A particle in an octomino

· A · · B C
D E F G H ·

A to H are unit squares. Bound the lowest eigenvalue λ of the continuum −∇² in the lettered region, with ψ = 0 on its walls. How much does λ rise when one square is removed?

Bounds, including those on each rise, are rounded outwards (lower ones down, upper ones up). Gaps and rises come from the printed bounds.

Enlarging the region lowers λ, so the enclosing 6×2 box gives λ ≥ π²(1/36 + 1/4) ≥ 2.741. Rounding it into a disc of the same area 8 also lowers it (Faber–Krahn), so λ ≥ 2.4048²π/8 ≥ 2.271. Along a wall-to-wall chord of length ℓ, the kinetic energy is at least π²/ℓ² per unit probability. Summed over the axis-parallel chords through a point, 1/ℓ² is 1/25 + 1/4 = 29/100 in E and H; 1/4 + 1/4 = 1/2 in B; 1/25 + 1 = 26/25 in D, F and G; 1/4 + 1 = 5/4 in A and C. So λ ≥ 29π²/100 ≥ 2.862.

The inscribed 5×1 rectangle DEFGH gives λ ≤ 26π²/25 ≤ 10.27. A better trial state mixes the normalized ground states of four rectangles, each extended by zero: u₁ on DEFGH (5×1, level 10.27), u₂ on AE (1×2, level 12.34), u₃ on BC (2×1, level 12.34) and u₄ on BH (1×2, level 12.34). Where they overlap, (∫uᵢuⱼ, ∫∇uᵢ·∇uⱼ) is (0.273, 0.785) for u₁u₂; (0.104, 0.300) for u₁u₄; (0.360, 1.78) for u₃u₄. These are rounded to the safe side, and ψ = 10u₁ + 5u₂ + u₃ + 3u₄ has ∫ψ² ≥ 170.7 and ∫|∇ψ|² ≤ 1566.08, so λ ≤ 9.175.

Hersch's method gives each shared edge its own number p, and adds p∫ψ² over that edge to the energy on one side and −p∫ψ² on the other, which changes nothing in total. Each square then separates into intervals with these Robin coefficients at their ends (∞ at walls), and λ is at least the lowest square's level. The table gives each interval's two coefficients and its ground state, with rounded constants and coordinates measured within the square, and adds up the exact levels, each rounded down.

square | x ends: ground state | y ends: ground state | level ≥
A | (∞, ∞): sin(πx) | (−1.7, ∞): sinh(1.55(1−y)) | 9.86 − 2.42 = 7.44
B | (∞, 1.7): sin(2.22x) | (−0.1, ∞): sin(1.50(1−y)) | 4.94 + 2.26 = 7.20
C | (−1.7, ∞): sinh(1.55(1−x)) | (∞, ∞): sin(πy) | −2.42 + 9.86 = 7.44
D | (∞, −1.7): sinh(1.55x) | (∞, ∞): sin(πy) | −2.42 + 9.86 = 7.44
E | (1.7, 1.3): cos(1.54x − 0.84) | (∞, 1.7): sin(2.22y) | 2.36 + 4.94 = 7.30
F | (−1.3, −0.7): cosh(1.60(1−x) − 0.47) | (∞, ∞): sin(πy) | −2.57 + 9.86 = 7.29
G | (0.7, −1.5): cosh(1.55x + 0.49) | (∞, ∞): sin(πy) | −2.41 + 9.86 = 7.45
H | (1.5, ∞): sin(2.17(1−x)) | (∞, 0.1): sin(1.63y) | 4.72 + 2.66 = 7.38

Hence λ ≥ 7.20, set by B. Subdividing tightens this. Each row below uses the optimal p on its grid for the lower bound, and Rayleigh–Ritz with piecewise biquadratic functions for the upper one. Graded parts grow as 1:3:5:… from both ends.

parts per side | numbers p | functions | lower | upper | gap/upper | time
1 | 7 | 15 | 7.33 | 8.34 | 12% | 7 ms
2 equal | 46 | 93 | 7.56 | 8.21 | 7.9% | 20 ms
4 equal | 220 | 441 | 7.81 | 8.13 | 3.9% | 30 ms
8 equal | 952 | 1905 | 7.96 | 8.11 | 1.8% | 0.1 s
8 graded | 952 | 1905 | 8.026 | 8.093 | 0.83% | 0.1 s
16 graded | 3952 | 7905 | 8.070 | 8.090 | 0.25% | 0.5 s

The certificate's 7.20 closes 83% of the gap between the chords' 2.862 and the upper bound 8.090.

Removing a square can only raise λ. The same method encloses the new level, here for six of the squares, favouring the well-occupied ones, beside the (uncertified) probability that each held before. Rises are measured from [8.070, 8.090].

removed | probability | lower | upper | rise
A | 14% | 8.545 | 8.587 | 5.6% to 6.5%
C | <0.1% | 8.061 | 8.094 | at most 0.30%
D | 8.4% | 8.537 | 8.579 | 5.5% to 6.4%
E, which cuts off A and D | 63% | 8.552 | 8.594 | 5.7% to 6.5%
F, which cuts off ADE | 12% | 8.626 | 8.669 | 6.6% to 7.5%
H, which cuts off BC | 0.7% | 8.068 | 8.101 | at most 0.39%